Proving Temple's hypothesis for ¹Σ⁺, ³Σ⁺ and ³Π in Li₂He₂⁸⁺ (line with spacings R, 2R/3 and R, R = 1 bohr)

Two electrons move in the continuum around fixed nuclei: Li(1), Li(2), He(1) and He(2) lie on a line in that order, with spacings R, 2R/3 and R, where R = 1. In atomic units Ĥ = h₁ + h₂ + 1/r₁₂, with h = −∇²/2 − 3/r_Li(1) − 3/r_Li(2) − 2/r_He(1) − 2/r_He(2). Energies omit the nuclear repulsion, 6/0.6667 + 4/1 + 9/1 + 2·6/1.6667 + 6/2.6667 ≈ 31.45. The point group is C∞v, of whose rotations about the z axis only multiples of 45° are used to sort the states. In each of the sectors ¹Σ⁺ (totally symmetric), ³Σ⁺ and ³Π (transforming like x), the levels are E₀ ≤ E₁ ≤ …, with each multiplet counted once. How much repulsion must a bound on E₁ keep for Temple's inequality to bound E₀?

Bounds are rounded outwards (lower ones and ρ down, upper ones up). Gaps and widths come from the printed numbers, and the gaps are rounded up.

For a normalized ψ of K symmetrized correlated Gaussians, λ = ⟨Ĥ⟩ is an upper bound and r = (Ĥ − λ)ψ is the residual. If λ < ρ ≤ E₁, then (Ĥ − E₀)(Ĥ − ρ) ≥ 0, which gives Temple's E₀ ≥ λ − ‖r‖²/(ρ − λ). Even with half its kinetic energy, h is certified to stay above −17.9. So with T the electrons' kinetic energy and any s > 0, Ĥ + c ≥ (T + s)/2 for c = 35.8 + s/2. Dividing the product by Ĥ + c discounts the residual's short wavelengths, and gives the weighted bound E₀ ≥ λ − μ(ρ + c)/(ρ − λ) for a certified μ ≥ 2⟨r|(T + s)⁻¹|r⟩. Both norms are rounded up far enough to cover the rounding of λ.

The states of h below −3.09 are counted by the eigenvalues above 1 of its Birman–Schwinger kernel. Expanding that in 1540 Sturmians, with a bound on the rest, shows that eigenvalue number 18 is at most 0.973, so there are only 17: 7×σ + 4×π + δ. Gaussian orbitals |i⟩ approximate those, and 5×σ + 3×π + δ more, marked °, allow for correlation. Bounds on their residuals prove h ≥ Σ eᵢ|i⟩⟨i| − 3.09(1 − P), where P projects on all 30. These are the main ones used below, with their radius about the centre of charge, their mean inverse distance from each kind of centre (which shows where they sit) and their e:

orbital | √⟨r²⟩ | ⟨1/r_Li(1)⟩ | ⟨1/r_Li(2)⟩ | ⟨1/r_He(1)⟩ | ⟨1/r_He(2)⟩ | e
1σ | 0.586 | 1.07 | 2.94 | 1.69 | 0.64 | −11.839
2σ | 1.12 | 2.54 | 1.17 | 1.15 | 0.55 | −9.356
3σ | 1.15 | 1.05 | 1.41 | 1.56 | 1.31 | −7.697
1π | 1.07 | 0.81 | 1.21 | 1.03 | 0.59 | −6.190
4σ | 1.5 | 0.70 | 1.01 | 1.38 | 1.76 | −5.706
2π | 1.5 | 0.81 | 0.80 | 0.83 | 0.66 | −4.686
6σ | 2.1 | 0.96 | 0.69 | 0.53 | 0.45 | −3.943
3π | 2.0 | 0.59 | 0.73 | 0.67 | 0.60 | −3.654
7σ | 2.0 | 0.64 | 0.70 | 0.72 | 0.68 | −3.587
4π | 2.1 | 0.58 | 0.58 | 0.58 | 0.54 | −3.199
5π° | 1.5 | 0.78 | 1.00 | 1.13 | 0.65 | −2.501
10σ° | 1.5 | 1.25 | 1.47 | 1.14 | 1.54 | −2.086
6π° | 1.6 | 0.82 | 1.51 | 1.01 | 0.56 | −1.593

Without repulsion a configuration has its bare energy, the sum of its e. A state with an electron outside P is only known to lie above −11.839 − 3.09 = −14.929, a ceiling on every bound from these orbitals. Bazley's projection restores part of the repulsion: by Cauchy–Schwarz, 1/r₁₂ is at least the operator that is (Q r₁₂ Q)⁻¹ on a set Q of configurations and 0 elsewhere, so that replacement lowers every level. A bound is set either by an eigenvalue of the matrix inside Q or by something left outside. Q starts from the lowest two configurations. Each later step adds the lowest one outside if that holds the bound down, and otherwise the one that gains most at that step. The first few give a certificate: with their bare energies D on a diagonal and a rounded matrix M ≥ Q r₁₂ Q, completing squares in D + M⁻¹ − x leaves as many negative ones as there are eigenvalues below x. That is done with the exact M⁻¹ and shown rounded, without terms under 0.0005, and rounding M and x can leave it a little below the table's row for the same configurations. The conclusions use each table's last row, and not these short certificates. Each table also shows how far below λ the two bounds on E₀ fall with that ρ, rounded up.

¹Σ⁺ has 12·13/2 (σ⊗σ) + 7·8/2 (π⊗π) + 2·3/2 (δ⊗δ) = 109 configurations. With K = 256 (58 s), λ = −21.951414, ‖r‖² = 0.776, s = 5, c = 38.3 and μ = 3.25×10⁻⁵.

added to Q | its bare energy | ρ set by | ρ | ρ − λ | Temple gap | weighted gap
nothing |  | 1σ 2σ | −21.195 | 0.756414 | 1.03 | 0.000735
(1σ)² | −11.839 − 11.839 = −23.678 | 1σ 2σ | −21.195 | 0.756414 | 1.03 | 0.000735
1σ 2σ | −11.839 − 9.356 = −21.195 | Q's matrix | −20.139 | 1.812414 | 0.429 | 0.000326
1σ 4σ | −11.839 − 5.706 = −17.545 | Q's matrix | −20.114 | 1.837414 | 0.423 | 0.000322
(2σ)² | −9.356 − 9.356 = −18.712 | Q's matrix | −20.098 | 1.853414 | 0.419 | 0.000320
1σ 6σ | −11.839 − 3.943 = −15.782 | Q's matrix | −20.083 | 1.868414 | 0.416 | 0.000317
1σ 10σ° | −11.839 − 2.086 = −13.925 | Q's matrix | −20.070 | 1.881414 | 0.413 | 0.000315
all 109 |  | Q's matrix | −19.974 | 1.977414 | 0.393 | 0.000302

Dropping the repulsion already gives ρ > λ. For the first three, with x = −20.114:

rows of M | rows of M⁻¹, to four decimals | diagonal of D + M⁻¹ − x
0.726  −0.101  0.025 | 1.3977  0.1449  −0.0029 | −2.1663
−0.101  0.970  −0.211 | 0.1449  1.0787  0.1504 | −0.0023
0.025  −0.211  1.489 | −0.0029  0.1504  0.6930 | 3.2620

The quadratic form is about 3.262(v₃ − 0.001v₁ + 0.046v₂)² − 2.166(v₁ − 0.067v₂)² + 0.0005v₂². Outside Q nothing is below 1σ 3σ at −19.536, so E₁ ≥ −20.114.

³Σ⁺ has 12·11/2 (σ⊗σ) + 7·6/2 (π⊗π) + 2·1/2 (δ⊗δ) = 88 configurations. With K = 256 (54 s), λ = −20.290104, ‖r‖² = 0.884, s = 5, c = 38.3 and μ = 3.63×10⁻⁵.

added to Q | its bare energy | ρ set by | ρ | ρ − λ | Temple gap | weighted gap
nothing |  | 1σ 3σ | −19.536 | 0.754104 | 1.18 | 0.000904
1σ 2σ | −11.839 − 9.356 = −21.195 | 1σ 3σ | −19.536 | 0.754104 | 1.18 | 0.000904
1σ 3σ | −11.839 − 7.697 = −19.536 | Q's matrix | −18.743 | 1.547104 | 0.572 | 0.000459
1σ 4σ | −11.839 − 5.706 = −17.545 | Q's matrix | −18.721 | 1.569104 | 0.564 | 0.000453
2σ 4σ | −9.356 − 5.706 = −15.062 | Q's matrix | −18.715 | 1.575104 | 0.562 | 0.000452
3σ 4σ | −7.697 − 5.706 = −13.403 | Q's matrix | −18.710 | 1.580104 | 0.560 | 0.000451
1σ 7σ | −11.839 − 3.587 = −15.426 | Q's matrix | −18.706 | 1.584104 | 0.559 | 0.000449
all 88 |  | Q's matrix | −18.660 | 1.630104 | 0.543 | 0.000438

Dropping the repulsion already gives ρ > λ. For the first three, with x = −18.722:

rows of M | rows of M⁻¹, to four decimals | diagonal of D + M⁻¹ − x
1.241  −0.001  −0.135 | 0.8140  0.0175  0.0750 | −1.6590
−0.001  1.261  −0.283 | 0.0175  0.8277  0.1544 | 0.0137
−0.135  −0.283  1.532 | 0.0750  0.1544  0.6879 | 1.8649

The quadratic form is about 1.865(v₃ + 0.040v₁ + 0.083v₂)² − 1.662(v₁ − 0.007v₂)² + 0.0010v₂². Outside Q nothing is below 2σ 3σ at −17.053, so E₁ ≥ −18.722, against the table's −18.721.

³Π has 12·7 (σ⊗π) + 7·2 (π⊗δ) = 98 configurations. With K = 256 (98 s), λ = −17.06770, ‖r‖² = 0.628, s = 10, c = 40.8 and μ = 9.75×10⁻⁵. This ψ also reaches ³Φ, which Bazley's bound puts above −14.929.

added to Q | its bare energy | ρ set by | ρ | ρ − λ | Temple gap | weighted gap
nothing |  | 1σ 2π | −16.525 | 0.54270 | 1.16 | 0.00437
1σ 1π | −11.839 − 6.190 = −18.029 | 1σ 2π | −16.525 | 0.54270 | 1.16 | 0.00437
1σ 2π | −11.839 − 4.686 = −16.525 | Q's matrix | −15.856 | 1.21170 | 0.519 | 0.00201
1σ 5π° | −11.839 − 2.501 = −14.340 | Q's matrix | −15.823 | 1.24470 | 0.505 | 0.00196
2σ 3π | −9.356 − 3.654 = −13.010 | Q's matrix | −15.819 | 1.24870 | 0.503 | 0.00196
2σ 6π° | −9.356 − 1.593 = −10.949 | Q's matrix | −15.817 | 1.25070 | 0.503 | 0.00195
2σ 4π | −9.356 − 3.199 = −12.555 | Q's matrix | −15.815 | 1.25270 | 0.502 | 0.00195
all 98 |  | Q's matrix | −15.798 | 1.26970 | 0.495 | 0.00192

Dropping the repulsion already gives ρ > λ. For the first three, with x = −15.824:

rows of M | rows of M⁻¹, to four decimals | diagonal of D + M⁻¹ − x
1.182  −0.010  −0.020 | 0.8463  0.0093  0.0140 | −1.3587
−0.010  1.495  −0.386 | 0.0093  0.7178  0.1893 | 0.0168
−0.020  −0.386  1.465 | 0.0140  0.1893  0.7327 | 2.2167

The quadratic form is about 2.217(v₃ + 0.006v₁ + 0.085v₂)² − 1.359(v₁ − 0.006v₂)² + 0.0007v₂². Outside Q nothing is below 2σ 1π at −15.546, so E₁ ≥ −15.824, against the table's −15.823.

Below, E₀ is enclosed by λ and the smallest gap. Separate Ritz calculations bound E₁ from above. The width of E₀'s enclosure is given relative to the ionization energy (the ion's ground energy, from a separate trial function, less this level's upper bound: −11.836 + 21.951 = 10.115 for ¹Σ⁺, −11.836 + 20.290 = 8.454 for ³Σ⁺, −11.836 + 17.067 = 5.231 for ³Π).

sector | leading configurations of E₀ → E₁ (uncertified) | E₀ | width | E₁ | E₁ − E₀
¹Σ⁺ | (1σ)² (96%) → 1σ 2σ (97%) | [−21.951716, −21.951414] | 0.0030% | [−19.974, −19.906] | [1.977, 2.046]
³Σ⁺ | 1σ 2σ (over 99%) → 1σ 3σ (98%) | [−20.290542, −20.290104] | 0.0052% | [−18.66, −18.639] | [1.630, 1.652]
³Π | 1σ 1π (99%) → 1σ 2π (99%) | [−17.06962, −17.06770] | 0.037% | [−15.798, −15.768] | [1.269, 1.302]

The second Ritz value of ψ's Gaussians, −18.635 in ³Σ⁺ and −15.756 in ³Π, is above E₁ and would be a false ρ. The lowest triplet is ³Σ⁺, as the same methods give ³Π ≥ −17.06962, ³Δ ≥ −15.050 and at least −14.929 in every other sector.